Metropolis dynamics of a binary source with two bits of memory

A doubly infinite stationary sequence of bits continues with a 1 after 00, 01, 10 and 11 with probabilities 1/2, 3/4, 1/3 and 1/2. Each site flips at the rate min(1, new probability/old probability). Bound the generator's gap Δ in equilibrium.

All bounds are rounded outwards (lower ones down, upper ones up), and the certificate's g − Σa is rounded down. The percentage width comes from the printed bounds, as does the percentage after “at least”, which is rounded down.

Minus the generator is H = Σhᵢ, where hᵢ flips site i (the dot), and is a projector times the sum g of its two rates:
context | 0 → 1 | 1 → 0 | g
00·00 | 2/3 | 1 | 5/3
00·01 10·00 | 1/3 | 1 | 4/3
00·10 01·00 01·11 11·10 | 1 | 1/3 | 4/3
00·11 11·00 11·11 | 1 | 1 | 2
01·01 10·10 | 1 | 2/3 | 5/3
01·10 | 1 | 1/9 | 10/9
10·01 | 1/6 | 1 | 7/6
10·11 11·01 | 1/2 | 1 | 3/2

Path coupling gives Δ ≥ κ if a one-site difference between two copies always heals faster, by κ, than it spreads. It spreads to a neighbour at the difference of that neighbour's two flip rates. The worst contexts, one for each net rate:
context | healing rate | spreading rates at offsets −2,−1,1,2 | net
0000·0011 | 5/3 | 1/3, 1/3, 2/3, 1/2 | −1/6
0011·0110 | 3/2 | 2/3, 2/9, 1/2, 1/3 | −2/9
0000·1000 | 4/3 | 1/3, 2/3, 2/3, 0 | −1/3
0110·1111 | 3/2 | 1/3, 1/2, 2/3, 2/3 | −2/3
0000·1001 | 4/3 | 1/3, 2/3, 2/3, 1/2 | −5/6
So it fails.

On 2 free sites (in parentheses) between fixed ones, the slowest blocks of H are
00(00,01,10,11)00 (and 1 more with this spectrum): [[4,−2,−2,0], [−3,6,0,−3], [−3,0,6,−3], [0,−1,−1,2]]/3, characteristic polynomial x(x − 2)(9x² − 36x + 26), eigenvalues 0, (6 − √10)/3, 2, (6 + √10)/3
00(00,01,10,11)01 (and 1 more with this spectrum): [[3,−1,−2,0], [−3,6,0,−3], [−3,0,6,−3], [0,−1,−2,3]]/3, eigenvalues 0, 1, 2, 3
00(00,01,10,11)10 (and 1 more with this spectrum): [[12,−9,−3,0], [−3,12,0,−9], [−9,0,18,−9], [0,−9,−1,10]]/9, characteristic polynomial x(81x³ − 468x² + 852x − 484), eigenvalues 0, 1.15, 1.92, 2.71
01(00,01,10,11)01 (and 1 more with this spectrum): [[21,−3,−18,0], [−18,36,0,−18], [−6,0,15,−9], [0,−2,−18,20]]/18, characteristic polynomial x(324x³ − 1656x² + 2691x − 1394), eigenvalues 0, 1.13, 1.59, 2.39

On 3 free sites, the slowest blocks of H are
00(000,001,010,011,100,101,110,111)01 (and 1 more with this spectrum): [[30,−6,−12,0,−12,0,0,0], [−18,42,0,−18,0,−6,0,0], [−18,0,54,−18,0,0,−18,0], [0,−6,−12,36,0,0,0,−18], [−18,0,0,0,39,−3,−18,0], [0,−18,0,0,−18,54,0,−18], [0,0,−6,0,−6,0,21,−9], [0,0,0,−18,0,−2,−18,38]]/18, eigenvalues 0, 0.999, 1.19, 2.19, 2.50, …
10(000,001,010,011,100,101,110,111)01: [[24,−6,−12,0,−6,0,0,0], [−18,39,0,−18,0,−3,0,0], [−18,0,54,−18,0,0,−18,0], [0,−6,−12,27,0,0,0,−9], [−18,0,0,0,39,−3,−18,0], [0,−18,0,0,−18,54,0,−18], [0,0,−12,0,−6,0,27,−9], [0,0,0,−18,0,−2,−18,38]]/18, eigenvalues 0, 0.997, 7/6, 2.13, 5/2, …

A short certificate, checked exactly, is M = 0.5{h₁,h₂} + 0.5{h₂,h₃} + {h₁,h₃} + ΣᵢΣ_P aᵢ(P) g(P) Pᵢ ≥ 0, where h = Σg(P) P, with one projector P for each context:
context | g | a₁, a₂, a₃ | g − Σa
00·00 | 5/3 | 0.35, 0.2, 0.37 | 0.746
00·01 | 4/3 | 0.1, 0.32, 0.17 | 0.743
00·10 | 4/3 | 0.25, 0.15, 0.19 | 0.743
00·11 | 2 | 0.71, 0.15, 0.4 | 0.74
01·00 | 4/3 | 0.2, 0.15, 0.24 | 0.743
01·01 | 5/3 | 0.18, 0.32, 0.42 | 0.746
01·10 | 10/9 | 0.1, 0.1, 0.17 | 0.741
01·11 | 4/3 | 0.4, 0, 0.19 | 0.743
10·00 | 4/3 | 0.2, 0.3, 0.09 | 0.743
10·01 | 7/6 | 0.15, 0.1, 0.17 | 0.746
10·10 | 5/3 | 0.4, 0.3, 0.22 | 0.746
10·11 | 3/2 | 0.42, 0.1, 0.24 | 0.74
11·00 | 2 | 0.4, 0.15, 0.71 | 0.74
11·01 | 3/2 | 0.23, 0.1, 0.43 | 0.74
11·10 | 4/3 | 0.2, 0, 0.39 | 0.743
11·11 | 2 | 0.6, 0.1, 0.56 | 0.74
The anticommutators have total weight 1 at each distance up to 2, as in H², and farther terms commute and have products ≥ 0. So the translates of M add up to at most H² − 0.74H, and Δ ≥ 0.74.

The transfer matrix on 00, 01, 10, 11 is [[6,6,0,0], [0,0,3,9], [8,4,0,0], [0,0,6,6]]/12. From (x − 1)(24x³ + 4x + 1) = 0 its top eigenvalue is 1, with left vector (8, 6, 6, 9) and right (1, 1, 1, 1). So P(000) = 4/29, P(001) = 4/29, P(010) = 3/58, P(011) = 9/58, P(100) = 4/29, P(101) = 2/29, P(110) = 9/58, P(111) = 9/58.

Upper bounds. A test function Σₓe^(ikx)uₓ gives Δ ≤ f/S, its Dirichlet form over its variance, per site. Below, [w] is 1 where the string w occurs and 0 elsewhere. For u = [0] at k = π/3, f sums probability × rate × |change|² over one direction of each move that contributes: 0(1→0)0 3/58 × 1 × 1; 0(1→0)11 9/116 × 1 × 1; 00(1→0)10 3/58 × 1/3 × 1; 10(1→0)10 3/116 × 2/3 × 1; 01(1→0)00 3/58 × 1/3 × 1; 01(1→0)01 3/116 × 2/3 × 1; 01(1→0)10 9/232 × 1/9 × 1; 01(1→0)11 9/232 × 1/3 × 1; 11(1→0)0 9/116 × 1 × 1; 11(1→0)10 9/232 × 1/3 × 1; 11(1→0)11 9/232 × 1 × 1. S is the Fourier sum of the covariances at all distances. The best few distinct bounds from each length of string, with k the best multiple of π/2 or π/3 for each u:
u | mean | covariance at distance 0, 1, … | k | S | f | Δ ≤
[0] | 14/29 | 210/841, 36/841, −73/1682 | π/3 | 1614/4379 | 10/29 | 755/807
[00] | 8/29 | 168/841, 52/841, −6/841 | π/3 | 1368/4379 | 11/29 | 1.22
[11] | 9/29 | 180/841, 99/1682, −63/3364 | π/3 | 1458/4379 | 25/58 | 1.30
[001] | 4/29 | 100/841, −16/841, −16/841 | π/3 | 572/4379 | 19/87 | 1.68
[011] | 9/58 | 441/3364, −81/3364, −81/3364 | π/2 | 0.1906 | 37/116 | 1.68
[0011] | 3/29 | 78/841, −9/841, −9/841, −9/841 | π/3 | 498/4379 | 89/464 | 1.69
Optimizing u on 3, 4, 5, 7, 9 sites (4, 8, 16, 64, 256 parameters, 0.7 s) gives Δ ≤ 0.8828, 0.8809, 0.8775, 0.8774, 0.8774 at k = 19π/48.

Lower bounds. Let εₘ be the least nonzero level of m consecutive terms with the worst fixed boundary. Terms more than 2 apart commute, so their products are ≥ 0, and ‖h‖ ≤ 2. Squaring the block and adding its translates, as Knabe did, then gives Δ ≥ (mεₘ − 2² × 2)/(m − 2), which no length below makes positive. More flexibly, a semidefinite program makes Σᵢⱼhᵢhⱼ/(m − |i − j|) − γΣhᵢ/m + Y⊗1 − 1⊗Y ≥ 0 on the block, where Y acts on the excited states of m − 1 terms, within each class of strings that they connect. Over all translates Y cancels and only distant products are missing, so H² ≥ γH and Δ ≥ γ.
m | largest matrix | εₘ ≥ | that boundary | unknowns in Y | γ | seconds
3 | 8 | 0.9973 | 10…01 | 96 | 0.826 | 0.09
4 | 16 | 0.9772 | 10…01 | 448 | 0.860 | 0.2
5 | 32 | 0.9627 | 10…01 | 1920 | 0.8748 | 2
6 | 64 | 0.9579 | 10…01 | – | not run | 0.06
7 | 128 | 0.9277 | 10…01 | – | not run | 0.2
8 | 256 | 0.9361 | 10…01 | – | not run | 0.8

What mattered at m = 5. Each version of that inequality is limited by a worst block state (uncertified), whose products at distance 0, 1, … add up to about the best γ, in units of its energy. With Y = 0 it has 15.1, 34.4, 1.0, 34.4, 15.1% of its energy on successive terms (averaged over degenerate states), whereas Y forces equal shares.
version | % of its energy in the leading contexts | products by distance | γ
Y = 0 | 00·11: 16, 11·00: 16, 00·00: 12, 00·10: 8, the rest: 48 | 1.633, −0.540, −0.382, 0.004, 0.0001 | 0.714
no products beyond distance 2 | 00·11: 13, 11·00: 13, 11·11: 10, 00·00: 8, the rest: 56 | 1.647, −0.253, −0.541 | 0.853
full | 00·11: 14, 11·00: 14, 11·11: 10, 10·11: 8, the rest: 54 | 1.661, −0.251, −0.546, 0.006, 0.004 | 0.8748

So 0.8748 ≤ Δ ≤ 0.8774, a width of 0.30% of the upper bound. The level ε₈ exceeds Δ by at least 6.6%.